Bounds from concavity in the Kondo lattice model on the dimerized chain at n = 7/8

Spin-½ electrons move on an infinite one-dimensional lattice with sites A and B in each cell. Each site i also has a localized spin ½, labelled i′. Each cell's bonds, with the far end's cell offset in brackets, are of two types:
  α (strong): A–B, with t = 1
  β (weak): B–A(1), with t = 0.3
Each site has two bonds.

  H = −Σ_bonds t T_ij + Σ_sites J_K S_i·S_i′,

with T_ij = Σ_σ (c†_iσ c_jσ + h.c.), n_i = n_i↑ + n_i↓ and S_i the spin at i. Here J_K = 0.5. There are n = 7/8 electrons per site, or 7/4 per cell, and e is the ground-state energy per site. What do energy bounds at other values of J_K prove about w = ⟨∂H/∂J_K⟩ per site, in any ground state at J_K = 0.5?

Bounds on e and w are rounded outwards (lower ones down, upper ones up). Gaps come from the printed numbers.

Here w = ⟨S_i·S_i′⟩, averaged over equivalent terms. The ground state at J_K = 0.5 is a trial state at any other J_K, so e(J_K) ≤ e(0.5) + (J_K − 0.5)w. A lower bound at a larger J_K therefore limits w from below, and one at a smaller J_K from above.

Lower bounds come from Anderson's argument. In a symmetry-averaged state equivalent terms have equal means, so one cell of H − μ Σ n_i has the same mean as any cluster operator h with the same total coefficient for each type of term. That mean is at least the lowest level of h over all particle numbers. All sites are equivalent. The coefficients are optimized on the sites A0 B0 A1, and then on A0 B0 A1 B1 A2, there with T_ij and S_i·S_j allowed on further pairs, in 10 s a point. Sites are named by position, so B1 is site B of cell 1. Upper bounds are from matrix-product states of bond dimension up to 56. The gap between the two is given relative to the energy that the upper bound gains over uncorrelated sites, filled at random so as to minimize just the on-site terms.

At J_K = 0.5, with sites numbered from 1 as listed, the coefficients on three sites, at μ = −0.51, round to
  h = −T_12 − 0.3 T_23 + 0.25 S_1·S_1′ + 0.73 S_2·S_2′ + 0.02 S_3·S_3′ + 0.46 n_1 + 0.59 n_2 − 0.03 n_3.
With 0, 1, 2, … electrons the lowest levels are about 0.00, −0.85, −1.168, −1.166, −1.131, 0.15, 2.04. The proved minimum gives e ≥ [−1.1685 − 0.51 × 1.75]/2 = −1.0305. A separate certificate, not shown, has less rounded coefficients, and its own minimum over all particle numbers gives −1.0297.

At J_K = 1, the coefficients on three sites, at μ = −0.59, round to
  h = −T_12 − 0.3 T_23 + 0.53 S_1·S_1′ + 1.44 S_2·S_2′ + 0.03 S_3·S_3′ + 0.53 n_1 + 0.66 n_2 − 0.01 n_3.
The levels are about 0.00, −1.13, −1.236, −1.233, −1.18, 0.02, 2.36. The proved minimum gives e ≥ [−1.2362 − 0.59 × 1.75]/2 ≥ −1.1344. A separate certificate with less rounded coefficients gives −1.1335.

The table's other lower bounds, including all those on 5 sites, come from separate certificates that are not shown. Unless stated otherwise, what follows uses the better lower bound in each row.
J_K | lower bound, 3 sites | lower bound, 5 sites | upper bound | uncorrelated sites | gap
0 | −0.9975 | −0.9393 | – | – | –
0.125 | −1.0014 | −0.9461 | – | – | –
0.25 | −1.0079 | −0.9553 | −0.9434 | −0.1641 | 1.5%
0.375 | −1.0173 | −0.9673 | – | – | –
0.5 | −1.0297 | −0.9830 | −0.9688 | −0.3281 | 2.2%
0.75 | −1.0689 | −1.0311 | – | – | –
1 | −1.1335 | −1.1026 | −1.0903 | −0.6563 | 2.8%
1.5 | −1.3374 | −1.3118 | – | – | –
2 | −1.6016 | −1.5766 | – | – | –

The chords from J_K = 0.5 are:
  to 0: w ≤ (−0.9688 + 0.9393)/0.5 ≤ −0.059
  to 0.125: w ≤ (−0.9688 + 0.9461)/0.375 ≤ −0.060
  to 0.25: w ≤ (−0.9688 + 0.9553)/0.25 ≤ −0.054
  to 0.375: w ≤ (−0.9688 + 0.9673)/0.125 ≤ −0.012
  to 0.75: w ≥ (−1.0311 + 0.9688)/0.25 ≥ −0.250
  to 1: w ≥ (−1.1026 + 0.9688)/0.5 ≥ −0.268
  to 1.5: w ≥ (−1.3118 + 0.9688) ≥ −0.343
  to 2: w ≥ (−1.5766 + 0.9688)/1.5 ≥ −0.406
So −0.250 ≤ w ≤ −0.060, from J_K = 0.75 and 0.125. The trial state has −0.147 (uncertified). With three sites the range is −0.330 to 0.058. The short chord to 0.375 is not the best, and over so small a step the gap 0.0142 amounts to 0.11 in w.

At J_K = 0.25 the best chords go to 0.5 and 0: w ≥ (−0.9830 + 0.9434)/0.25 ≥ −0.159 and w ≤ (−0.9434 + 0.9393)/0.25 ≤ −0.016, against −0.070 in the trial state.
At J_K = 1 the best chords go to 1.5 and 0.75: w ≥ (−1.3118 + 1.0903)/0.5 ≥ −0.443 and w ≤ (−1.0903 + 1.0311)/0.25 ≤ −0.236, against −0.342 in the trial state.
Thus w falls by at least 0.077 from J_K = 0.25 to 1. Concavity also fills in the table: e(0.625) is at least the average of −0.9830 and −1.0311, so at least −1.0071, and at most −0.9688 + 0.125 × (−0.060) ≤ −0.9763.